Randomly cut springs in a harmonic triangular lattice: the zero-point energy

Atoms of mass 1 on an infinite triangular lattice move in two dimensions. A spring along the unit vector d costs ½K(d·(x_i − x_j))², with K = 3 to first neighbours (3 springs per atom) and K = 1 to second neighbours (3 springs per atom). Independently, with probability 2/3, each spring is removed.
Bound the quantum ground-state energy per atom, e, with ħ = 1.

Bounds and ranges, including those in percent, are rounded outwards (lower ends down, upper ends up). Gaps and other percentages come from the printed bounds.

Let ξ = 1 or 0 be the factor on a spring's stiffness, so that ξ_k = ⟨ξᵏ⟩ = 1/3 for every k ≥ 1. With D the force-constant matrix in mass-weighted coordinates, e = ½ tr √D per atom. This is 3.3409 to 3.3412 if every ξ = 1, and 0 if every ξ = 0. It is jointly concave in the ξ's and, as a trace norm, jointly convex in their square roots. By Jensen's inequality, the uniform crystal with ξ = 1/3 gives e ≤ 1.930, and that with ξ = 1/9 = ⟨√ξ⟩² gives e ≥ 1.113. The latter is also the energy of two pure domains, up to rounding.

At most μ₀ = 2 modes per atom can have ω > 0. The moments μ_k = tr Dᵏ per atom are sums over closed walks on the springs. Staying on one has the weight K(1/m_i + 1/m_j), and stepping to another at the same atom ±K/m times the cosine of their angle. Using one spring j times brings a factor ξ_j:
μ₁ = 24ξ₁ = 8
μ₂ = 120ξ₂ + 228ξ₁² = 196/3
μ₃ = 672ξ₃ + 3312ξ₁ξ₂ + (3105/2)ξ₁³ = 1299/2
μ₄ = 3936ξ₄ + 24384ξ₁ξ₃ + 11322ξ₂² + 47736ξ₁²ξ₂ + 5754ξ₁⁴ = 192196/27

Now 2e sums ω over the modes, and μ_k sums ω²ᵏ. By Hölder's inequality, e ≤ ½√(μ₀μ₁) ≤ 2.000 and e ≥ ½√(μ₁³/μ₂) ≥ 1.399. Polynomials that are nonnegative for ω ≥ 0 and have no odd power beyond ω, summed over the modes, do better:
(ω − 1)²(ω − 3)²(ω² + 8ω + 19) = ω⁶ − 23ω⁴ + 235ω² − 384ω + 171 ≥ 0, so 768e ≤ 171μ₀ + 235μ₁ − 23μ₂ + μ₃, or e ≤ 1.783.
ω(ω − 3)⁴(ω³ + 12ω² + 52.2ω + 86.4) = ω⁸ − 37.8ω⁶ + 567ω⁴ − 5103ω² + 6998.4ω ≥ 0, so 13996.8e ≥ 5103μ₁ − 567μ₂ + 37.8μ₃ − μ₄, or e ≥ 1.515.

Such polynomials with n double roots need the moments up to μ_2n, and the best roots are Gauss nodes. The moments are exact, from an expansion in the fluctuations of ξ with the listed number of terms.
n | μ_2n/μ_(2n−1) | terms | e ≥ | e ≤ | gap/upper bound | seconds from n − 1 to n
2 | 11.0 | 2132 | 1.548 | 1.769 | 12% | 0.01
3 | 12.2 | 44680 | 1.601 | 1.720 | 6.9% | 0.2
4 | 12.9 | 887744 | 1.623 | 1.700 | 4.5% | 4
In all, 1.623 ≤ e ≤ 1.700.

The random mixture lies 45.7% to 52.7% above two pure domains. At other probabilities, with n = 3:
probability | μ₁ | μ₂ | e ≥ | e ≤ | excess over domains
0.1 | 21.6 | 292.68 | 3.1300 | 3.1546 | 4.0% to 5.0%
0.25 | 18 | 218.25 | 2.808 | 2.842 | 12.0% to 13.5%
0.5 | 12 | 117 | 2.159 | 2.230 | 29.2% to 33.5%
0.75 | 6 | 44.25 | 1.267 | 1.332 | 51.6% to 59.5%
0.9 | 2.4 | 14.28 | 0.5535 | 0.5614 | 65.6% to 68.1%